Weighted cluster bounds for the infinite-U Hubbard model on the sawtooth chain at n = 1/3

Spin-½ electrons move on an infinite one-dimensional lattice with sites A and B in each cell, and the operators c are projected so that no site is doubly occupied. Each cell's bonds, with the far end's cell offset in brackets, are of two types:
  α (base): A–A(1), with t = 1
  β (teeth): A–B, B–A(1), with t = 2
Coordination numbers are 4 for A, and 2 for B.

  H = −Σ_bonds t T_ij,

with T_ij = Σ_σ (c†_iσ c_jσ + h.c.) and n_i = n_i↑ + n_i↓. There are n = 1/3 electrons per site, or 2/3 per cell, and e is the ground-state energy per site. How well do clusters of 2 to 10 sites bound e from below?

Bounds are rounded outwards (lower ones down, upper ones up), and levels are rounded down unless marked “about”. Unless stated otherwise, gaps and percentages come from the printed numbers.

Single bonds. Sharing each site's terms equally among its bonds writes H − μ Σ n_i, with μ = −5.5, as a sum of two-site operators h.
  α, 1 per cell (1 = A, 2 = A): h = −T_12 + 1.375(n_1 + n_2). With N = 0 to 2 electrons the lowest levels are 0, 0.375 and 2.75.
  β, 2 per cell (1 = A, 2 = B): h = −2 T_12 + 1.375 n_1 + 2.75 n_2. The levels are 0, 2.0625 − 0.0625√1145 ≥ −0.0524 and 4.125.
A cell has ⟨Σ n_i⟩ = 2/3, so e ≥ [0 + 2 × (−0.0524) − 5.5 × 2/3]/2 ≥ −1.8858.

Upper bounds come from trial states. Uncorrelated sites, filled at random, have energy 0. A Fermi sea with one fixed spin direction on each site (a net spin of 0.17 per site) gives e ≤ −1.2582. Matrix-product states of bond dimension 16, 40 and 100 give e ≤ −1.2989, −1.3010 and −1.3013. A gap is the distance from a lower bound to −1.3013, relative to the energy 1.3013 gained over the uncorrelated sites.

Anderson's clusters. Averaging a ground state over the lattice's symmetries keeps its energy and gives equivalent terms equal means. So if a cluster operator h has the same total coefficient, for each type of term, as one cell of H − μ Σ n_i, then 2e − (2/3)μ = ⟨h⟩, which is at least the lowest level λ of h over all sectors of particle number and Sᶻ. Each bound has its own best μ, and a cluster's means refer to a mixture of the lowest states of h with the right density. The table gives the lower bound on e when each total is shared equally, and when the shares are optimized. Sites are named by position, so B1 is site B of cell 1.
row | sites | shape | bonds | largest sector | equal weights | optimized | gap | seconds
(a) | A0 B0 A1 | triangle | 1α 2β | 6 | −1.6667 | −1.6667 | 28% | <0.1
(b) | A0 B0 A1 B1 | triangle, one dangling site | 1α 3β | 12 | −1.4717 | −1.4435 | 11% | <0.1
(c) | A0 B0 A1 B1 A2 | two triangles | 2α 4β | 30 | −1.4279 | −1.3982 | 7.4% | <0.1
(d) | A0 B0 A1 B1 A2 B2 | two triangles, one dangling site | 2α 5β | 90 | −1.4564 | −1.3982 | 7.4% | 0.2
(e) | A0 B0 A1 B1 A2 B2 A3 | three triangles | 3α 6β | 210 | −1.3910 | −1.3530 | 4.0% | 0.2
(f) | A0 B0 A1 B1 A2 B2 A3 B3 | three triangles, one dangling site | 3α 7β | 560 | −1.3783 | −1.3423 | 3.2% | 0.6
(g) | A0 B0 A1 B1 A2 B2 A3 B3 A4 | four triangles | 4α 8β | 1680 | −1.3891 | −1.3376 | 2.8% | 1
(h) | A0 B0 A1 B1 A2 B2 A3 B3 A4 B4 | four triangles, one dangling site | 4α 9β | 4200 | −1.3642 | −1.3282 | 2.1% | 20
With equal weights (d) and (g) each lose to some smaller cluster. Optimized, (e) with 7 sites beats every equal-weight row.

Number the sites as listed, from 1. Row (b) has bonds α 13, β 12 23 34. Its optimized weights, at μ = −1.79, round to
  h = −T_13 − 0.85 T_12 − 1.55 T_23 − 1.6 T_34 + 0.3 n_1 + 1.49 n_3 + 1.11 n_2 + 0.68 n_4.
With 0, 1, 2, … electrons the lowest levels are about 0.00, −1.692, −1.696, −0.27, 3.58. The proved minimum gives e ≥ [−1.6960 − 1.79 × 2/3]/2 ≥ −1.4447. A separate certificate, not shown, has less rounded coefficients, and its own minimum over all particle numbers gives −1.4435.

Row (c) has bonds α 13 35, β 12 23 34 45. Its optimized weights, at μ = −2.54, round to
  h = −(T_13 + T_35)/2 − 1.09(T_12 + T_45)/2 − 2.91(T_23 + T_34)/2 + 0.88(n_1 + n_5)/2 + 1.66 n_3 + 2.54(n_2 + n_4)/2.
The levels are about 0.00, −1.104, −1.103, −0.30, 1.31, 5.08. The proved minimum gives e ≥ [−1.1040 − 2.54 × 2/3]/2 ≥ −1.3987. A separate certificate with less rounded coefficients gives −1.3982.

Row (g) has bonds α 13 35 57 79, β 12 23 34 45 56 67 78 89. In its certificate, at μ = −1.83, h is the sum over rows of the coefficient times the average of the operators.
operators | equal share | mean at equal shares (uncertified) | optimized coefficient, rounded
T_ij on α bonds, total −1:
  T_13, T_79 | 1/2 | 0.54 | −0.28
  T_35, T_57 | 1/2 | 0.41 | −0.72
T_ij on β bonds, total −4:
  T_12, T_89 | 1/4 | 0.63 | −0.09
  T_23, T_78 | 1/4 | 0.62 | −0.84
  T_34, T_67 | 1/4 | 0.47 | −1.3
  T_45, T_56 | 1/4 | 0.58 | −1.77
n_i on A, total 1.83:
  n_1, n_9 | 2/5 | 0.29 | −0.02
  n_3, n_7 | 2/5 | 0.37 | 1
  n_5 | 1/5 | 0.42 | 0.85
n_i on B, total 1.83:
  n_2, n_8 | 1/2 | 0.35 | 0.33
  n_4, n_6 | 1/2 | 0.28 | 1.5
The levels are about 0.00, −0.97, −1.37, −1.455, −1.453, −1.34, −1.01, −0.11, 1.24, 3.66. The proved minimum gives e ≥ [−1.4552 − 1.83 × 2/3]/2 = −1.3376. Equal weights let ⟨T_12⟩ exceed ⟨T_34⟩ by 0.16, and the optimum brings both to about 0.55.

Reweighting (g) gains 0.0515, or 59% of its gap at equal weights. By the unrounded bounds of separate runs, reweighting only T_ij gives 29% of that gain and only n_i gives 19%.

The gap 0.0363 of (g) splits among the terms of H by the difference of their uncertified means:
term | coefficient per site | mean in the bound | in the best trial state | part of the gap
T_ij on α bonds | −0.5 | 0.4584 | 0.4314 | 0.0135
T_ij on β bonds | −2 | 0.5542 | 0.5428 | 0.0228

Result: −1.3282 ≤ e ≤ −1.3013, a gap of 2.1%. The lower bound comes from row (h), by a separate certificate that is not shown. The best mean-field energy found, −1.2582, is too high by 0.0431 to 0.0700.